Seven s and d bosons between the U(5), O(6) and SU(3) limits: the lowest L = 2 level

In the interacting boson model of a nucleus, seven bosons occupy one s and five d states. With n_d the number of d bosons, d̃_m = (−1)^m d_(−m) and T_k = [d† × d̃] coupled to rank k,
H = −Q·Q + 2 T₄·T₄, Q = d†s + s†d̃ − 0.8 (√7/2) T₂,
in units of the quadrupole strength. Bound E, the lowest energy with angular momentum L = 2.

After allowing for any numerical error, bounds are rounded outwards (lower ones down, upper ones up), and gaps come from the printed numbers. In the pair matrices, diagonal elements are rounded down, and the others away from zero.

Q = 0.2 Q′ + 0.8 Q″ mixes generators of O(6) and SU(3), so Q·Q = 0.2 Q′·Q′ + 0.8 Q″·Q″ − 0.28 T₂·T₂. In the labels σ of O(6) and τ of O(5), Q′·Q′ = σ(σ + 4) − τ(τ + 3), while Q″·Q″ = C/2 − 3L(L + 1)/8 with the SU(3) Casimir C = λ² + μ² + λμ + 3λ + 3μ, and T₂·T₂ = [4n_d(n_d + 5) − 4τ(τ + 3) + L(L + 1)]/14. Also T₄·T₄ = 18n_d(n_d + 5)/35 − [3τ(τ + 3) + L(L + 1)]/14. So at L = 2, H = f − 0.2 σ(σ + 4) − 0.4 C, with f = (194/35) n_d + (194/175) n_d² − (54/175) τ(τ + 3) + 186/175, and E is at least the sum of the parts' minima. This L allows τ = 1, 2, 4, 5, 7 with n_d = τ, τ + 2, …, and f is least at n_d = 1, τ = 1. With σ ≤ 7 and C ≤ 14·17 (at λ = 14, μ = 0), E ≥ 6.48 − 15.4 − 95.2 ≥ −104.12. The first two parts both conserve τ, and together are tridiagonal in n_d, since σ(σ + 4) = 7·11 − P†P with P = d̃·d̃ − s². At τ = 1 the diagonal is (−2.92, 2841/175, 1661/35, 15881/175) and the off-diagonal −0.2·(√420, √432, √132), with no eigenvalue below −3.78. Next, τ = 2 has none below 1.53, τ = 4 none below 17.96 and τ = 5 none below 29.09, nor does the remaining τ. So E ≥ −3.78 − 95.2 ≥ −98.98.

H is also a sum over 21 pairs, once one-body terms are shared among 6 partners. On the pair states (s², d²) of spin 0, (sd, d²) of spin 2 and d² of spin 4, the pair Hamiltonian, rounded so that its lowest eigenvalues can only fall, is [−1.6667, −4.4722; −4.4722, 5.4533], [−2.5867, 2.9934; 2.9934, 3.0304] and −0.0896, with lowest eigenvalues ≥ −3.8229, −3.8829 and −0.0896. So E ≥ 21·(−3.8829) ≥ −81.55. Fixing ⟨L·L⟩ = 6 gives −81.47. That optimum is no state, since its unrounded moments give Var(n_d) ≈ −6.0.

Squares of one-body operators can't be negative, so they can be subtracted from H first, as can any multiple of L·L − 6, which vanishes in this sector. The best choice, rounded, is 0.805 (n_d − 3.23)² + 0.3127 (L·L − 6). The pair matrices become [−1.9773, −4.4722; −4.4722, 8.1248], [−2.4775, 2.9934; 2.9934, 3.8257] and −3.6721, with lowest eigenvalues ≥ −3.6727, −3.6726 and −3.6721. So E ≥ 21·(−3.6727) ≥ −77.13. Unrounded, the bound is −77.13. Reoptimized, it falls to −79.60 without the squares in n_d, while any other one kind can be left out to these digits.

The lowest L = 2 states of the three symmetry limits, and diagonalization (64 states), give upper bounds. The relaxations' moments are uncertified.
source | bound on E | ⟨n_d⟩ | ⟨n_d²⟩ | ⟨Q·Q⟩ | ⟨T₄·T₄⟩
U(5) vibrator | ≤ −40.51 | 1.00 | 1.00 | 44.12 | 1.80
O(6) γ-soft rotor | ≤ −57.42 | 2.87 | 10.11 | 80.03 | 11.31
SU(3) rotor | ≤ −64.01 | 4.38 | 20.94 | 102.82 | 19.41
diagonalization | ≤ −75.48 | 2.95 | 10.40 | 97.09 | 10.80
with squares (40 ms) | ≥ −77.13 | 3.23 | 10.43 | 98.19 | 10.54
pairs and L·L (20 ms) | ≥ −81.47 | 4.00 | 10.00 | 102.03 | 10.29
So −77.13 ≤ E ≤ −75.48. Relative to the quadrupole energy 97.09, the gaps are 29% for the separate Casimirs, 24% for the tridiagonal bound, 6.2% for pairs with ⟨L·L⟩ fixed and 1.7% with squares.

Two lower bounds and the upper bound, for even L up to 8:
L | tridiagonal | with squares | E ≤
0 | −103.42 | −78.98 | −77.02
2 | −98.98 | −77.13 | −75.48
4 | −91.19 | −72.65 | −71.51
6 | −80.05 | −65.28 | −64.60
8 | −65.55 | −54.73 | −54.35
E(2) − E(0) lies between −0.11 and 3.50, so these bounds don't order the two.